Confining the equilibrium size of ¹Πu in two electrons on three charges 2/3 (line)

Two electrons move in the continuum around fixed point charges: X(1), X(2) and X(3) lie on a line in that order, with spacing R. In atomic units Ĥ = h₁ + h₂ + 1/r₁₂ + C/R, with h = −∇²/2 − (2/3)/r_X(1) − (2/3)/r_X(2) − (2/3)/r_X(3). Here C/R is the centres' exact repulsion, so C is 2·(4/9)/1 + (4/9)/2 ≈ 1.111. The point group is D∞h, of whose rotations about the z axis only multiples of 45° are used to sort the states. E(R) is the lowest level in ¹Πu (transforming like x) or ¹Φu. Where is its minimum, with the shape held fixed?

Bounds are rounded outwards (lower ones down, upper ones up), C is rounded down in the bound for small R, and each chord's constant term comes from its rounded slope. Gaps and the percentage come from the printed numbers, and the gaps are rounded up.

At each size, h is replaced by certified lower bounds on its levels, and 1/r₁₂ by the smaller (Q r₁₂ Q)⁻¹ on a set Q of orbital pairs. That is Bazley's lower bound on E, and it also gives a ρ below the next level. A normalized ψ of K correlated Gaussians gives the upper bound λ, with residual r = (Ĥ − λ)ψ. For a shift c that makes Ĥ + c positive, (Ĥ − E)(Ĥ − ρ)/(Ĥ + c) ≥ 0. This weighted form of Temple's inequality puts E within the gap μ(ρ + c)/(ρ − λ) of λ, for a certified μ ≥ ⟨r|(Ĥ + c)⁻¹|r⟩, rounded up far enough to cover the rounding of λ. An uncertified scan with a small basis locates the well and guides the choice of sizes. At R = 2.38, where ρ = −0.406 and c = 1.884:

K | λ | weighted gap
8 | −0.4094 | 0.00507·1.478/0.0034 ≤ 2.2040
16 | −0.4115 | 0.000895·1.478/0.0055 ≤ 0.2406
32 | −0.4118 | 0.000142·1.478/0.0058 ≤ 0.0362
64 | −0.41194 | 2.55×10⁻⁵·1.478/0.00594 ≤ 0.00635
128 | −0.411950 | 4.51×10⁻⁶·1.478/0.005950 ≤ 0.001121
256 | −0.411952 | 9.84×10⁻⁷·1.478/0.005952 ≤ 0.000245

The well's lowest upper bound is U = −0.411952, at R = 2.38. Other sizes, each with its own c, can do with fewer Gaussians where they lie well above that:

R | Bazley | ρ | K | λ | weighted gap | best lower bound L | seconds
0.6 | 0.2636 | 0.281 | 8 | 0.2679 | 0.00403·3.53/0.0131 ≤ 1.0860 | 0.2636 | 8.9
1.4 | −0.3533 | −0.338 | 8 | −0.3488 | 0.00426·1.979/0.0108 ≤ 0.7807 | −0.3533 | 9.4
2.05 | −0.4101 | −0.399 | 256 | −0.408078 | 1.14×10⁻⁶·1.589/0.009078 ≤ 0.000200 | −0.408278 | 97
2.27 | −0.4133 | −0.404 | 256 | −0.411559 | 9.39×10⁻⁷·1.517/0.007559 ≤ 0.000189 | −0.411748 | 110
2.38 | −0.4136 | −0.406 | 256 | −0.411952 | 9.84×10⁻⁷·1.478/0.005952 ≤ 0.000245 | −0.412197 | 110
2.51 | −0.4131 | −0.407 | 256 | −0.411582 | 1.24×10⁻⁶·1.441/0.004582 ≤ 0.000390 | −0.411972 | 100
2.67 | −0.4117 | −0.406 | 256 | −0.410187 | 1.34×10⁻⁶·1.408/0.004187 ≤ 0.000451 | −0.410638 | 99
3.4 | −0.3982 | −0.392 | 16 | −0.3965 | 0.000935·1.292/0.0045 ≤ 0.2685 | −0.3982 | 14
4.5 | −0.3772 | −0.379 | 32 | −0.3729 | no bound | −0.3772 | 14
6 | −0.3904 | −0.391 | 32 | −0.346 | no bound | −0.3904 | 9.5
10 | −0.3413 | −0.342 | 32 | −0.316 | no bound | −0.3413 | 14
13 | −0.3426 | −0.343 | 32 | −0.308 | no bound | −0.3426 | 18

Scaling lengths by R turns R²Ĥ into a kinetic energy plus R times a fixed potential, so R²E is concave and lies above its chords. Between sizes a and b, R²(E − U) is therefore at least its own chord less |U|(R − a)(b − R). Give each size with L > U the reach w = R√((L − U)/|U|), rounded down. By Cauchy–Schwarz, E stays above U between two sizes whose reaches add up to more than the step between them:

R | L − U | w | w + next w, against the step
0.6 | 0.675552 | 0.768 | 1.296 > 0.8
1.4 | 0.058652 | 0.528 | 0.721 > 0.65
2.05 | 0.003674 | 0.193 | 0.2435 > 0.22
2.27 | 0.000204 | 0.0505 | —
2.38 | −0.000245 | no reach | —
2.51 | −0.000020 | no reach | —
2.67 | 0.001314 | 0.15 | 0.771 > 0.73
3.4 | 0.013752 | 0.621 | 1.921 > 1.1
4.5 | 0.034752 | 1.3 | 2.67 > 1.5
6 | 0.021552 | 1.37 | 5.51 > 4
10 | 0.070652 | 4.14 | 9.47 > 3
13 | 0.069352 | 5.33 | —

For small R, uniting the centres and dropping the electrons' repulsion (1s², charge 2) gives E ≥ −4 + 1.1111/R, which is at least −0.30 up to R = 0.3. Its reach there is 0.156, and 0.924 > 0.3 joins it to R = 0.6. Over R ≤ 13, then, E is lowest between R = 2.27 and 2.67 (±8.1%), which proves a local minimum. The chords there, rounded down to R²E ≥ 2.276996 − 1.937750R, 2.436432 − 2.004740R and 2.611725 − 2.074578R, keep E above −0.41227, −0.41239 and −0.41198, so that minimum is in [−0.41239, −0.411952]. Reaching R = 10 from there costs at least 0.070652. The minimum is at least 0.03205 above separated centres with one 1s electron on a charge 2/3 and one 1s electron on another charge 2/3 (−2/9 − 2/9 = −4/9). Bazley's bounds alone first exceed U at R = 2.05 and 2.67, going outwards.